A moment hierarchy for Cr₁₁V as a ring of 12

Sites 1…11 are Cr³⁺ (s = 3/2); site 12 is V⁴⁺ (s = 1/2). H = Σ J Sᵢ·Sⱼ over 12 bonds (model values, cm⁻¹):
J = 12 on 1–2, 2–3, 3–4, 4–5, 5–6, 6–7, 7–8, 8–9, 9–10, 10–11
J = 2 on 1–12, 11–12
It has 8,388,608 states and 2 site symmetries. Enclose its ground-state energy E₀.

Bounds are rounded outwards (lower ones down, upper ones up). Gaps and percentages come from the printed bounds.

Luttinger–Tisza. As a matrix, J + diag(μ) ⪰ 0 for μ = 12.9 on {1,11}, 24 on {2…10} and 8.9 on {12}. Then H + ½Σ μSᵢ² is a sum of squares, and E₀ ≥ −½Σ μ s(s+1) = −½(2×12.9×3.75 + 9×24×3.75 + 8.9×0.75) ≥ −456.72. With s² instead, unentangled states have ⟨H⟩ ≥ −273.14.

Or split H into solvable pieces and their symmetry images, and add up the minima. S(A) sums the spins on the sites A:
  12 S₂·S(1,3) ≥ −12×(3/2)×(3 + 1) = −72; likewise S₁₀·S(9,11)
  12 S₄·S(3,5) ≥ −12×(3/2)×(3 + 1) = −72; likewise S₈·S(7,9)
  12 S₆·S(5,7) ≥ −12×(3/2)×(3 + 1) = −72
  2 S₁₂·S(1,11) ≥ −2×(1/2)×(3 + 1) = −4
So E₀ ≥ −2×72 − 2×72 − 72 − 4 = −364. Luttinger–Tisza's optimum would make 12 S₂·S(1,3) ≈ −90, below its minimum.

From above, couple spins of sizes a and b to c (a ⊗ b → c), step by step. In a coupled state Sᵢ acts as gᵢS(A) (projection theorem), with g = 1 at first. Joining A to B adds the energy K times the product S(A)·S(B), where K = Σ J gᵢgⱼ over the bonds between them:
  Align S(1,3) to 3: g = 1/2.
  Align S(8,12) to 2: g = 1/4 for s = 1/2 and 3/4 for s = 3/2.
  Align S(9,11) to 3: g = 1/2.
  S(1,3) with S₂, 3 ⊗ 3/2 → 3/2: product (3.75 − 12 − 3.75)/2 = −6, K = 2×12×(1/2) = 12, energy −72; g scales by (12 − 6)/3.75 = 8/5 and −3/5.
  S(9,11) with S₁₀, 3 ⊗ 3/2 → 3/2: product (3.75 − 12 − 3.75)/2 = −6, K = 2×12×(1/2) = 12, energy −72; g scales by (12 − 6)/3.75 = 8/5 and −3/5.
  S(1,2,3) with S₅, 3/2 ⊗ 3/2 → 3: product (12 − 3.75 − 3.75)/2 = 2.25, K = 0, energy 0; g scales by 1/2 and 1/2.
  S(1,2,3,5) with S₄, 3 ⊗ 3/2 → 3/2: product (3.75 − 12 − 3.75)/2 = −6, K = 12×(2/5) + 12×(1/2) = 10.8, energy −64.8; g scales by (12 − 6)/3.75 = 8/5 and −3/5.
  S(1…5) with S₇, 3/2 ⊗ 3/2 → 3: product (12 − 3.75 − 3.75)/2 = 2.25, K = 0, energy 0; g scales by 1/2 and 1/2.
  S(1…5,7) with S₆, 3 ⊗ 3/2 → 3/2: product (3.75 − 12 − 3.75)/2 = −6, K = 12×(2/5) + 12×(1/2) = 10.8, energy −64.8; g scales by (12 − 6)/3.75 = 8/5 and −3/5.
  S(1…7) with S(9,10,11), 3/2 ⊗ 3/2 → 3: product (12 − 3.75 − 3.75)/2 = 2.25, K = 0, energy 0; g scales by 1/2 and 1/2.
  S(1…7,9,10,11) with S(8,12), 3 ⊗ 2 → 1: product (2 − 12 − 6)/2 = −8, K = 2×(1/4)×(32/125) + 2×12×(2/5)×(3/4) + 2×(1/4)×(2/5) = 7.528, energy −60.224.
So E₀ ≤ −2×72 − 2×64.8 − 60.224 = −333.824, with S = 1.

Matrix-product states of spin 1 keeping 10, 30 and 100 multiplets (2 s) certify E₀ ≤ −348.01, −348.06 and −348.06. From below, minimize ⟨H⟩ over moments that obey ⟨O†O⟩ ≥ 0 for O in a growing span of operators, and two commutator conditions that any ground state meets. Quadratics are Sᵢ·Sⱼ, Sᵢ×Sⱼ and the symmetric traceless tensors SᵢᵃSⱼᵇ (also with i = j). Gaps are relative to the best trial energy, −348.06:
  the identity and the 12 spins, which is Luttinger–Tisza with the best μ (36 moments, <0.1 s): E₀ ≥ −456.71, gap 31%
  + quadratics on the 12 bonds (214 moments, 0.1 s): E₀ ≥ −355.08, gap 2.0%
  + quadratics on 24 pairs within distance 2 (494 moments, 0.4 s): E₀ ≥ −352.77, gap 1.4%
  + quadratics on all 66 pairs (1131 moments, 4 s): E₀ ≥ −350.48, gap 0.70%
  + ⟨[H, Sᵢ·Sⱼ×Sₖ]⟩ = 0 (1131 moments, 4 s): E₀ ≥ −350.18, gap 0.61%
  + ⟨[O†, [H, O]]⟩ ≥ 0 (1131 moments, 12 s): E₀ ≥ −349.79, gap 0.50%
  + Sᵢ(Sⱼ·Sₖ) and Sᵢ·Sⱼ×Sₖ on connected sites (1931 moments, 18 s): E₀ ≥ −348.59, gap 0.15%
So −29.050 ≤ E₀/12 ≤ −29.005. Entanglement gains at least −273.14 + 348.06 = 74.92 cm⁻¹, and the enclosure's width, 0.53, is 0.71% of that.

The quadratics gain 106.23 in reaching −350.48. That bound falls to −355.82 (5% of the gain lost) without Sᵢ·Sⱼ, falls to −403.23 (50% of the gain lost) without Sᵢ×Sⱼ and falls to −350.58 (under 1% of the gain lost) without the tensors.

Uncertified mean ⟨Sᵢ·Sⱼ⟩ in the last relaxation (trial state in brackets), for 20 of the 66 pairs:
  distance 1: −3.13 (−3.14) on 2 pairs like 1–2, −0.87 (−0.86) on 2 pairs like 1–12, −2.72 (−2.71) on 2 pairs like 2–3, −2.88 (−2.87) on 2 pairs like 3–4, −2.81 (−2.80) on 2 pairs like 4–5, −2.84 (−2.83) on 2 pairs like 5–6
  distance 2: 2.06 (2.07) on 2 pairs like 1–3
  distance 3: −1.86 (−1.89) on 2 pairs like 1–4
  distance 4: 1.57 (1.59) on 2 pairs like 1–5
  distance 5: −1.45 (−1.49) on 2 pairs like 1–6
The pieces' gap of 4.6% arises as the trial state's unrounded correlations give 12 S₂·S(1,3) ≈ −70.2 against −72, 12 S₄·S(3,5) ≈ −68.1 against −72, 12 S₆·S(5,7) ≈ −68.0 against −72 and 2 S₁₂·S(1,11) ≈ −3.43 against −4.

With ⟨H⟩ at most the trial energy, quadratics and commutators certify that in any ground state ⟨Sᵢ·Sⱼ⟩, averaged over the 2 pairs like 1–12, is in [−0.93, −0.42], out of [−1.25, 0.75]. Likewise 0.9 ≤ S(S+1) ≤ 3.7, so the total spin is 1. As no loop is frustrated, Lieb–Mattis agrees.